The anatomy of a DQG certificate for the silylperoxy radical (H₃SiOO) with O1–O2 at 1.9 Å, (9e, 7o)

The model geometry is Cs, with these bond lengths in Å: O1–O2 1.32; Si–O2 1.74; Si–H1 1.48; Si–H2, Si–H3 1.48. Angles: O1–O2–Si 108°, H1–Si–O2 104°, H2–Si–O2 108°. Dihedrals: H2–Si–O2–O1 −61°, H1–Si–O2–O1 180°. From there O1–O2 is set to 1.9 Å, the pieces moving rigidly. H is the Coulomb Hamiltonian of 9 electrons in the 7 natural orbitals of a ²A″ CASSCF/cc-pVDZ solution, with 12 inner orbitals (9 a′, 3 a″) kept full. This finite model is defined by its integrals in double precision, and its lower bounds say nothing about the continuum.

Orbitals (Cs labels; main atomic weights):
1 (a′): mainly s; O1 2s 65%, O2 2s 29%
2 (a′): mainly s; O2 2s 55%, O1 2s 34%
3 (a′): σ(Si–O2); O2 2p 73%, Si 3p 15%
4 (a′): σ(O1–O2); O1 2p 51%, O2 2p 48%
5 (a″): O1 2p
6 (a′): σ*(O1–O2); O2 2p 50%, O1 2p 48%
7 (a′): σ*(Si–O2); Si 3p 36%, Si 3s 17%, non-valence 25%

The determinant Φ with occupations |2222100⟩ and unpaired spins up lies at −440.1879 hartree. E is H's lowest doublet eigenvalue, in millihartree (mEh) from there, and −E will be called the correlation energy. Which spin and symmetry blocks of the D, Q and G conditions carry the lower bound, and which squares hold its slack?

Energy bounds are rounded outwards (lower ones down, upper ones up). The gaps and percentages that follow come from the printed numbers, except the channels' shares in Φ and Ψ, which are rounded to add up to 100%.

⟨H⟩ is linear in the one- and two-electron density matrices (the moments), so its minimum under conditions that every state obeys is a lower bound, here certified in interval arithmetic. The minimizing moments are called the optimum. With annihilators a, occupations n = a†a and their total N, ⟨B†B⟩ ≥ 0 for any linear combination B of monomials aa (D), a†a† (Q) or a†a (G). For aaa (T1) or a†aa (T2), the three-electron terms cancel in ⟨B†B + BB†⟩ ≥ 0. T2′ is ⟨B†B + CC†⟩ ≥ 0, where C is of type a†aa and B adds single annihilators to it. The moments are averaged over the doublet (Φ's and Ψ's below, too), and obey the sum rules ⟨S²⟩ = 3/4 and ⟨X(N − 9)⟩ = 0 for X = 1 or a†a. So the 9 electrons form 12 singlet and 24 triplet pairs, and the 5 holes 4 and 6. The singlet operators are P(p,q) = (a_p↑a_q↓ + a_q↑a_p↓)/√2, P(p,p) = a_p↑a_p↓ and C(p,q) = (a†_p↑a_q↑ + a†_p↓a_q↓)/√2, and the triplets are represented by R(p,q) = a_p↑a_q↑ and M(p,q) = a†_p↑a_q↓. Each condition thus splits into a singlet and a triplet channel, which are matrices with a row for each operator.

Full CI (210 ²A″ functions) gives a state Ψ with the leading weights |2222100⟩ 0.788, |2220120⟩ 0.144, |2221110⟩ 0.054, |2202102⟩ 0.0066, |2211111⟩ 0.0031, |2200122⟩ 0.0016 and occupations 1.999, 1.998, 1.979, 1.651, 1.000, 0.351, 0.021. Ψ proves E ≤ −147.687 and is numerically exact, so a lower bound's gap to that is its own slack. DQG gives E ≥ −157.98 in 0.1 s, a gap of 10.293 mEh, or 7.0% of the correlation energy.

The multipliers found write H − L = Σ w B†B, with L the bound and w ≥ 0 in mEh, up to the sum rules and the spin average. So in Φ the squares add up to −L = 157.98 mEh. These are the largest, with the leading terms of each normalized B (all such details are uncertified).
block | terms of B that annihilate Φ | its other terms | w | ⟨B†B⟩ in Φ | product
G singlet A′ | 0.43 C(4,6) + 0.40 C(3,7) + 0.37 C(1,2) + … | −0.39 C(5,5) + 0.35 C(3,3) + 0.22 C(6,4) − 0.12 C(1,1) − 0.07 C(4,4) + … | 1593 | 0.052 | 82.8
Q singlet A′ | 0.67 P†(1,1) + 0.57 P†(2,2) + 0.21 P†(1,4) + … | 0.13 P†(6,6) + 0.03 P†(7,7) + … | 787 | 0.017 | 13.4
G triplet A′ | 0.53 M(1,6) − 0.44 M(1,1) − 0.40 M(4,6) + … | 0.17 M(6,4) − 0.07 M(5,5) + … | 410 | 0.030 | 12.3
G triplet A′ | 0.84 M(3,7) + 0.24 M(2,6) − 0.20 M(1,6) + … | −0.08 M(7,3) − 0.07 M(6,4) + 0.02 M(5,5) + … | 694 | 0.012 | 8.33
That is 74% of the sum.

In Ψ they add up to the gap, and the bound would be exact if every B annihilated Ψ. These are the largest there.
block | terms of B that annihilate Φ | its other terms | w | ⟨B†B⟩ in Ψ | product
G singlet A″ | 0.80 C(5,6) − 0.41 C(4,5) + … | −0.36 C(5,4) + 0.20 C(6,5) + … | 45.0 | 0.033 | 1.49
Q singlet A″ | 0.91 P†(4,5) + … | −0.42 P†(5,6) + … | 30.3 | 0.033 | 1.00
G singlet A′ | 0.43 C(4,6) + 0.40 C(3,7) + 0.37 C(1,2) + … | −0.39 C(5,5) + 0.35 C(3,3) + 0.22 C(6,4) − 0.12 C(1,1) − 0.07 C(4,4) + … | 1593 | 0.00061 | 0.972
G triplet A′ | 0.53 M(1,6) − 0.44 M(1,1) − 0.40 M(4,6) + … | 0.17 M(6,4) − 0.07 M(5,5) + … | 410 | 0.0020 | 0.820
That is 42% of the sum.

Each channel's share of those two sums, over all its squares before rounding, and the bound without it:
channel | rows | in Φ | in Ψ | E ≥ without it | factor on the gap
D singlet | 28 | 2% | 3% | −158.66 | ×1.07
D triplet | 21 | < 1% | 4% | −159.06 | ×1.10
Q singlet | 28 | 13% | 20% | −203.5 | ×5.42
Q triplet | 21 | < 1% | 3% | −158.81 | ×1.08
G singlet | 49 | 63% | 38% | −731 | ×56.7
G triplet | 49 | 22% | 32% | −164.32 | ×1.62

Without the G singlet, the optimum violates G, for example on orbitals 4 [σ(O1–O2)], 6 [σ*(O1–O2)] and 7 [σ*(Si–O2)]. Take B₁ = a†₄↑a₇↑ and B₂ = a†₆↑a₇↑.
rounded mean of | Ψ | optimum
B₁†B₁ = (1−n₄↑)n₇↑ = n₇↑ − n₄↑n₇↑ | 0.003 | 0.080
B₂†B₂ = (1−n₆↑)n₇↑ = n₇↑ − n₆↑n₇↑ | 0.008 | 0.007
B₁†B₂ = −n₇↑a†₆↑a₄↑ | 0.000 | 0.140
In the last column the cross term's size exceeds the Cauchy–Schwarz limit √(0.080×0.007) = 0.024. For B = B₁ − B₂, ⟨B†B⟩ = 0.080 + 0.007 − 2×0.140 = −0.193, against 0.011 in Ψ.

Without the Q singlet, the optimum violates Q, for example on orbitals 1 [mainly s] and 5 [O1 2p]. Take B₁ = a†₁↑a†₁↓ and B₂ = a†₅↑a†₅↓.
rounded mean of | Ψ | optimum
B₁†B₁ = (1−n₁↑)(1−n₁↓) = 1 − n₁↑ − n₁↓ + n₁↑n₁↓ | 0.000 | 0.003
B₂†B₂ = (1−n₅↑)(1−n₅↓) = 1 − n₅↑ − n₅↓ + n₅↑n₅↓ | 0.000 | −0.024
B₁†B₂ = a₁↓a₁↑a†₅↑a†₅↓ = a†₅↑a†₅↓a₁↓a₁↑ | 0.000 | −0.071
The last column's −0.024 for B₂ is already impossible, and the cross term makes it worse. For B = B₁ + B₂, ⟨B†B⟩ = 0.003 − 0.024 − 2×0.071 = −0.163, against 0.000 in Ψ.

Without the G triplet, the optimum violates G, for example on orbitals 3 [σ(Si–O2)], 6 [σ*(O1–O2)] and 7 [σ*(Si–O2)]. Take B₁ = a†₃↑a₇↓ and B₂ = a†₆↑a₆↓.
rounded mean of | Ψ | optimum
B₁†B₁ = (1−n₃↑)n₇↓ = n₇↓ − n₃↑n₇↓ | 0.009 | 0.007
B₂†B₂ = (1−n₆↑)n₆↓ = n₆↓ − n₆↑n₆↓ | 0.029 | 0.001
B₁†B₂ = a†₇↓a₃↑a†₆↑a₆↓ = −a†₆↑a†₇↓a₆↓a₃↑ | 0.001 | 0.017
In the last column the cross term's size exceeds the Cauchy–Schwarz limit √(0.007×0.001) = 0.003. For B = B₁ − B₂, ⟨B†B⟩ = 0.007 + 0.001 − 2×0.017 = −0.026, against 0.036 in Ψ.

Without the D triplet, the optimum violates D, for example on orbitals 3 [σ(Si–O2)] and 7 [σ*(Si–O2)]. For B = a₇↑a₃↑, B†B = n₃↑n₇↑ has the mean 0.0005 in Ψ, but −0.0019 in that optimum.

Without the Q triplet, the optimum violates Q, for example on orbitals 1, 2 [mainly s], 4 [σ(O1–O2)] and 6 [σ*(O1–O2)]. Take B₁ = a†₄↑a†₆↑ and B₂ = a†₁↑a†₂↑.
rounded mean of | Ψ | optimum
B₁†B₁ = (1−n₄↑)(1−n₆↑) = 1 − n₄↑ − n₆↑ + n₄↑n₆↑ | 0.018 | 0.006
B₂†B₂ = (1−n₁↑)(1−n₂↑) = 1 − n₁↑ − n₂↑ + n₁↑n₂↑ | 0.000 | 0.000
B₁†B₂ = a₆↑a₄↑a†₁↑a†₂↑ = a†₁↑a†₂↑a₆↑a₄↑ | 0.000 | −0.010
In the last column B₂ has a mean square of about zero, which by Cauchy–Schwarz leaves no room for such a cross term. For B = B₁ + B₂, ⟨B†B⟩ = 0.006 + 0.000 − 2×0.010 = −0.014, against 0.018 in Ψ.

Dropping a single symmetry block of G gives these lower bounds, and factors on the gap.
symmetry | rows | singlet | triplet
A′ | 37 | −731 (×56.7) | −164.32 (×1.62)
A″ | 12 | −158.02 (×1.00) | −157.98 (×1.00)

Adding three-index channels to DQG, one at a time:
added | rows | E ≥ | gap closed | seconds
T1 doublet | 112 | −151.26 | 65% | 0.2
T1 quartet | 35 | −157.38 | 5.8% | 0.1
T2′ doublet | 350 | −148.009 | 97% | 1.5
T2′ quartet | 147 | −151.82 | 60% | 0.3
all four | 644 | −147.977 | 97% | 1.9